Extended Bose–Hubbard model on the two-leg ladder at fixed chemical potential: moment bootstrap

Each site of the infinite two-leg ladder holds any number of bosons, n = b†b. A site has 2 leg bonds and 1 rung bond.
H = −Σ_leg (b_i†b_j + h.c.) − Σ_rung (b_i†b_j + h.c.) + (3/2) Σ_leg n_i n_j + (3/2) Σ_rung n_i n_j + 8 Σ n_i(n_i − 1) − 5 Σ n_i.
Bound e, the lowest energy per site over all particle numbers.

Bounds and proved ranges are rounded outwards (lower ends down, upper ends up). Gaps come from the rounded bounds.

For a first lower bound, dropping (b_i − b_j)†(b_i − b_j) ≥ 0 and n_i n_j ≥ 0 from every bond leaves 8n(n − 1) − 8n on each site. For n = 0, 1, 2, … this convex function starts 0, −8, 0, 24, so e ≥ −8.

Trial states give the upper bounds −3.273 from a mean-field product with ⟨n⟩ = 0.76 and |⟨b⟩| = 0.60; −3.437 from a product of clusters of 4 sites; −3.443, −3.526, −3.545 and −3.548 from matrix-product states of bond dimension 2, 4, 8 and 12.

The bootstrap works with the moments of a large periodic lattice's ground state, which stays a ground state when averaged over the space group, complex conjugation and the global phase. Let 1 be a neighbour of site 0 across a leg bond and 2 be a neighbour across a rung bond, and average over the choices. Then
e = −5⟨n⟩ + 8⟨b†²b²⟩ − 2⟨b₀†b₁⟩ − ⟨b₀†b₂⟩ + (3/2)⟨n₀n₁⟩ + ¾⟨n₀n₂⟩.
Minimizing this under constraints that the ground state obeys gives a lower bound. For any operators O, the matrix ⟨O†O′⟩ is positive (positivity), and ⟨[H, O]⟩ = 0 (stationarity). As no O can lower the energy, the matrix G(O, O′) = ½⟨O†[H, O′] + O′†[H, O]⟩ is positive too (stability). For example,
G(b, b) = 5⟨n⟩ − 16⟨b†²b²⟩ + 2⟨b₀†b₁⟩ + ⟨b₀†b₂⟩ − 3⟨n₀n₁⟩ − (3/2)⟨n₀n₂⟩
G(b†, b†) = −5 + (63/2)⟨n⟩ + 16⟨b†²b²⟩ − 2⟨b₀†b₁⟩ − ⟨b₀†b₂⟩ + 3⟨n₀n₁⟩ + (3/2)⟨n₀n₂⟩
G(n, n) = 2⟨b₀†b₁⟩ + ⟨b₀†b₂⟩
G(b², b²) = −6⟨b†²b²⟩ − 32⟨b†³b³⟩ + 4⟨b₀†²b₀b₁⟩ + 2⟨b₀†²b₀b₂⟩ − 6⟨b₀†²b₁†b₀²b₁⟩ − 3⟨b₀†²b₂†b₀²b₂⟩
G(b†b², b†b²) = −11⟨b†²b²⟩ − 43⟨b†³b³⟩ − 16⟨b†⁴b⁴⟩ + 4⟨b₀†²b₀b₁⟩ + 2⟨b₀†²b₀b₂⟩ − 3⟨b₀†²b₁†b₀²b₁⟩ − (3/2)⟨b₀†²b₂†b₀²b₂⟩ + 2⟨b₀†³b₀²b₁⟩ + ⟨b₀†³b₀²b₂⟩ − 3⟨b₀†³b₁†b₀³b₁⟩ − (3/2)⟨b₀†³b₂†b₀³b₂⟩
G(b†², b†²) = 12 + 234⟨n⟩ + 198⟨b†²b²⟩ + 32⟨b†³b³⟩ − 8⟨b₀†b₁⟩ − 4⟨b₀†b₂⟩ + 24⟨n₀n₁⟩ + 12⟨n₀n₂⟩ − 4⟨b₀†²b₀b₁⟩ − 2⟨b₀†²b₀b₂⟩ + 6⟨b₀†²b₁†b₀²b₁⟩ + 3⟨b₀†²b₂†b₀²b₂⟩
G(b, b†b²) = −11⟨b†²b²⟩ − 16⟨b†³b³⟩ + 2⟨b₀†²b₀b₁⟩ + ⟨b₀†²b₀b₂⟩ − 3⟨b₀†²b₁†b₀²b₁⟩ − (3/2)⟨b₀†²b₂†b₀²b₂⟩

The first rung is positivity for the operators 1, b₀², b₀³, and b, b† and n on site 0 and its 3 neighbours. Later rungs add stationarity and stability, which grow with the moments in use, and these groups of operators with their adjoints (not counting any that the first rung has):
hops (6 operators): b_i†b_j, n_j on bonds at site 0
far (48 operators): b within seven steps
two-step (14 operators): b_i†b_k for two-step paths that contain site 0
cubics (32 operators): b_i, n_i b_i, n_i b_j, b_i†b_j² on the hops' bonds
pairs (13 operators): b_i², b_i b_j there
quartics (19 operators): b_i†²b_i², b_i†²b_i b_j, n_i n_j there
integers: ⟨O†(n₀ − m)(n₀ − m − 1)O′⟩ is positive, for m = 0…3 and O of degree 2 or less
Each dual certificate is checked in interval arithmetic. Its residual is controlled by a priori bounds ⟨b†ᵏbᵏ⟩ ≤ 1.5, 0.75, 0.25, 0.13, … for k = 1, 2, …, which follow from G(bᵏ, bᵏ) ≥ 0.

Each row keeps the earlier constraints. Where there was a choice, the first column shows the gap that each candidate would leave, and the best was taken. Gaps to −3.548 are relative to the size of the best trial state's hopping energy, which is 1.30.
gap if added | added | moments | largest matrix | e ≥ | gap | seconds (other candidates excluded)
– | first rung | 11 | 5 | −5.751 | 169% | 0.03
– | stationarity and stability | 25 | 5 | −5.751 | 169% | 0.02
hops 68%, far 169%, two-step 114%, cubics 35%, pairs 169%, quartics 169%, integers 165% | cubics | 78 | 20 | −4.002 | 35% | 0.05
hops 31%, far 29%, two-step 34%, pairs 30%, quartics 28%, integers 35% | quartics | 153 | 24 | −3.916 | 28% | 0.09
hops 23%, far 23%, two-step 22%, pairs 24%, integers 23% | two-step | 492 | 38 | −3.840 | 22% | 0.4
hops 17%, far 20%, pairs 21%, integers 18% | hops | 504 | 44 | −3.773 | 17% | 0.4
far 15%, pairs 15%, integers 13% | integers | 510 | 44 | −3.721 | 13% | 0.8
far 11%, pairs 13% | far | 1409 | 44 | −3.688 | 11% | 6
– | pairs | 1409 | 44 | −3.687 | 11% | 6
The last rung has 125 stationarity equations. Its gap is 30% without stability, 19% without quartics, 15% without hops, 14% without cubics, 13% without two-step, 13% without far, 12% without integers and still 11% without pairs or without stationarity.

Some optimal moments of the first and last rungs follow. They are uncertified, and quantities at an optimum use their unrounded values. Extremizing a moment on the last rung, with the energy held below the best trial state's, proves a range for it. A dash marks a first-rung moment that isn't in e, or a range that wasn't calculated.
moment | first rung | last rung | proved range
⟨n⟩ | 1.00 | 0.77 | 0.64 to 0.90
⟨b†²b²⟩ | 0.000 | 0.048 | 0.021 to 0.074
⟨b₀†b₁⟩ | 1.00 | 0.46 | 0.33 to 0.51
⟨b₀†b₂⟩ | 1.000 | 0.470 | –
⟨n₀n₁⟩ | 1.000 | 0.518 | –
⟨b†³b³⟩ | – | 0.001 | –
At the last optimum, G(b, b†b²)² ≤ G(b, b) G(b†b², b†b²) reads 0.223² ≤ 2.14 × 0.158. The density is strictly between 0 and 1, which excludes a Mott insulator of integer filling. In all, −3.687 ≤ e ≤ −3.548. Fitted to the last rung's moments, the operator A ≈ b₀ + 2.92n₀b₀ − 0.68 Σ_leg b_j − 0.7 Σ_rung b_j + 0.2n₀ Σ_leg b_j + 0.22n₀ Σ_rung b_j − 0.055 Σ_leg n_j b_j − 0.05 Σ_rung n_j b_j has ⟨A†A⟩ = 0.014 before rounding, against 0.77 for its first term alone, so its square is a nearly tight constraint.

With stationarity, stability, cubics, quartics and two-step added, at other chemical potentials:
coefficient of Σ n | e ≥ | trial state's e | ⟨n⟩
−1 | −1.33 | −1.11 | 0.33 to 0.64
−9 | −7.44 | −7.19 | 0.84 to 1.06
−13 | −11.44 | −11.19 | 0.94 to 1.19